Eleven neutrons in the 0j15/2 shell with pairing and a hexadecapole force: bounds on the lowest I = 11/2 level

Eleven neutrons occupy one j = 15/2 orbit, a finite basis of 16 states. In MeV,
H = −3 n₀ − 0.56 n₂ + 0.11 n₄ + 0.44 n₆ + 0.16 n₈ − 0.34 n₁₀ − 0.16 n₁₂ + 0.47 n₁₄,
where n_J counts the pairs of angular momentum J = 0, 2, …, 14. The pair energies are those of a hexadecapole–hexadecapole attraction, rounded, with a further 2 MeV of attraction for J = 0. Bound E, the lowest of the eleven levels with total spin I = 11/2.

Bounds are rounded outwards (lower ones down, upper ones up), and the certificate's collected terms down. Gaps and percentages come from the printed numbers.

⟨H⟩ depends only on the mean n_J ≥ 0, so minimizing it under any conditions that every state obeys bounds E from below. There are 11·10/2 = 55 pairs, so E ≥ 55·(−3) = −165. Written as a sum over pairs, I² fixes X = 6 n₂ + 20 n₄ + 42 n₆ + 72 n₈ + 110 n₁₀ + 156 n₁₂ + 210 n₁₄ at I(I + 1) + 11·9·j(j + 1) = 143/4 + 25245/4 = 6347. These sum rules give −60.13, at n₀ ≈ 24.78 and n₁₄ ≈ 30.22.

The square of the rank-k multipole operator (k = 2, …, 15) can't be negative. Recoupled into pairs, it is G_k = 11 + 2 Σ R_k(J) n_J ≥ 0, with R_k(J) = −16{15/2 15/2 J; 15/2 15/2 k} (a 6j symbol). The five holes form pairs too. In a channel of w = 2J + 1 states, reordering the operators counts h_J = n_J + w(1 − 2·11/16) ≥ 0 of them, so n₀ ≥ 3/8, n₂ ≥ 15/8, n₄ ≥ 27/8, n₆ ≥ 39/8, n₈ ≥ 51/8, n₁₀ ≥ 63/8, n₁₂ ≥ 75/8 and n₁₄ ≥ 87/8. With v particles unpaired (the seniority), the quasi-spin Casimir gives n₀ = (11 − v)(7 − v)/32. The levels divide into 2 with v = 3 and 9 with v = 5, so n₀ ≤ 1.

Of these 23 inequalities the minimum violates 14. Each step imposes the violated one that raises the bound most. Only the closest runners-up are named, and bounds come from the unrounded minima.
1. Imposing n₀ ≤ 1 gives E ≥ −19.77, at n₀ = 1, n₁₀ ≈ 45.15 and n₁₂ = 407/46. In its place, G₉ (which was −40) would give −25.30, G₁₅ (which was −39) would give −29.77 and G₃ (which was −56) would give −31.26.
2. G₁₀ = 11 + (1560090 n₀ − 747270 n₂ + 527850 n₄ − 449190 n₆ + 474810 n₈ − 515014 n₁₀ − 244902 n₁₂ − 12054 n₁₄)/780045 is −19.6 there. Imposing G₁₀ ≥ 0 gives E ≥ −12.01, at n₀ = 1, n₂ ≈ 6.44, n₄ ≈ 8.17 and n₁₂ ≈ 39.39. In its place, n₁₄ ≥ 87/8 would give −14.00, n₆ ≥ 39/8 would give −14.67 and n₈ ≥ 51/8 would give −15.64.
3. Imposing n₁₄ ≥ 87/8 gives E ≥ −7.02, at n₀ = 1, n₂ ≈ 10.77, n₄ ≈ 7.71, n₁₂ ≈ 24.64 and n₁₄ = 87/8. In its place, n₆ ≥ 39/8 would give −8.05.
4. Imposing n₆ ≥ 39/8 gives E ≥ −3.06, at n₀ = 1, n₂ ≈ 7.70, n₄ ≈ 7.01, n₆ = 39/8, n₁₂ ≈ 23.54 and n₁₄ = 87/8. In its place, n₈ ≥ 51/8 would give −6.84.
5. Imposing n₈ ≥ 51/8 gives E ≥ −2.88, at n₀ = 1, n₂ ≈ 8.84, n₄ ≈ 1.81, n₆ = 39/8, n₈ = 51/8, n₁₂ ≈ 21.22 and n₁₄ = 87/8. In its place, G₉ (which was −1.7) would give −2.99.
6. Imposing n₄ ≥ 27/8 gives E ≥ −2.84, at n₀ = 1, n₂ ≈ 2.36, n₄ = 27/8, n₆ = 39/8, n₈ = 51/8, n₁₀ ≈ 16.52, n₁₂ ≈ 9.62 and n₁₄ = 87/8. In its place, G₃ (which was −17) would give −2.85.
7. G₂ = 11 + (3570 n₀ + 3074 n₂ + 2010 n₄ + 602 n₆ − 798 n₈ − 1710 n₁₀ − 1526 n₁₂ + 490 n₁₄)/1785 is −1.41 there. Imposing G₂ ≥ 0 gives E ≥ −2.75, at n₀ = 1, n₂ ≈ 2.84, n₄ = 27/8, n₆ = 39/8, n₈ = 51/8, n₁₀ ≈ 14.95, n₁₂ ≈ 10.71 and n₁₄ = 87/8. In its place, G₁₁ (which was −1.2) would give −2.75.
Now all 23 hold, and G₁₀ is no longer tight. For a certificate, subtract the conditions with rounded multipliers, collect terms, and give all 55 pairs the lowest coefficient:
H ≥ H − 2.4352 (1 − n₀) − 0.35398 h₁₄ − 0.95318 h₆ − 0.61044 h₈ − 0.65548 h₄ − 0.064176 G₂ − 0.0037692 (X − 6347)
≥ 35.3820 − 0.6932 n₀ − 0.6932 n₂ − 0.6932 n₄ − 0.6932 n₆ − 0.6932 n₈ − 0.6932 n₁₀ − 0.6932 n₁₂ − 0.6932 n₁₄
≥ 35.3820 − 55·0.6932 ≥ −2.75.
Leaving out one group at a time, the linear program falls to −5.51 without the hole pairs, to −4.62 without seniority and by just 0.008 (before rounding) without the even-rank G_k, and can spare the odd-rank G_k.

Trial states in this sector bound E from above. One of greatest G₂, with n_J ≈ 0.43, 3.75, 4.54, 6.77, 7.26, 8.00, 10.11, 14.14, gives E ≤ 3.57. The best I = 11/2 vector in 161 determinants (80 ms), with n_J ≈ 0.87, 2.50, 3.98, 5.61, 8.49, 10.05, 11.82, 11.70, gives E ≤ 0.47. The best vector's excess of 3.22 MeV over −2.75 comes from the certificate's terms (multiplier times value in the unrounded state), led by 0.61044·2.11 for h₈ (40%), 0.95318·0.732 for h₆ (22%), 0.65548·0.605 for h₄ (12%), 2.4352·0.135 for (1 − n₀) (10%) and 0.35398·0.828 for h₁₄ (9%).

For O of the form a†a†a† (T1) or a†a†a (T2), the three-body terms of O†O + OO† ≥ 0 cancel, which leaves 40 matrix conditions on the n_J, of size ≤ 8. Step 7 violates 17, above all T2 at rank 5/2. That one implies 96 n₀ − 44 n₂ + 44 n₄ + 41 n₆ + 77 n₈ − 50 n₁₀ + 19 n₁₂ − 34 n₁₄ ≥ 0, where step 7 has −103, and this cut alone gives −2.63. With all 40, a minimum (uncertified) has n_J ≈ 1.00, 3.10, 3.60, 4.88, 6.78, 12.67, 12.09, 10.88.
conditions | E ≥ | gap | time
sum rules | −60.13 | 2590% | <1 ms
linear program | −2.75 | 138% | 3 ms
+ T1 | −2.75 | 138% | 40 ms
+ T2 | −2.25 | 116% | 90 ms
Gaps to the upper bound are shares of the 2.34 MeV of binding below 2.81, the mean energy of all states. So −2.25 ≤ E ≤ 0.47 MeV, with the lower bound from the T2 row, whose own certificate isn't printed.

Nearby spins have these numbers of levels, two lower bounds and upper bound.
I | levels | linear program | + T1, T2 | E ≤
3/2 | 4 | −2.85 | −2.29 | 0.52
5/2 | 6 | −2.84 | −2.28 | 1.01
7/2 | 8 | −2.82 | −2.28 | −0.44
9/2 | 9 | −2.79 | −2.27 | −0.36
11/2 | 11 | −2.75 | −2.25 | 0.47
13/2 | 11 | −2.70 | −2.21 | −0.12
15/2 | 13 | −4.46 | −3.49 | −2.15
17/2 | 12 | −2.58 | −2.08 | −0.12
The ground state lies at or below −2.15. Run on all 27 possible spins, listed or not, the linear program leaves 3/2 ≤ I ≤ 25/2 for it, the least bound among the rest being −2.14 at I = 27/2. Adding T1 and T2 leaves 3/2 ≤ I ≤ 15/2, the least bound among the rest being −2.08 at I = 17/2.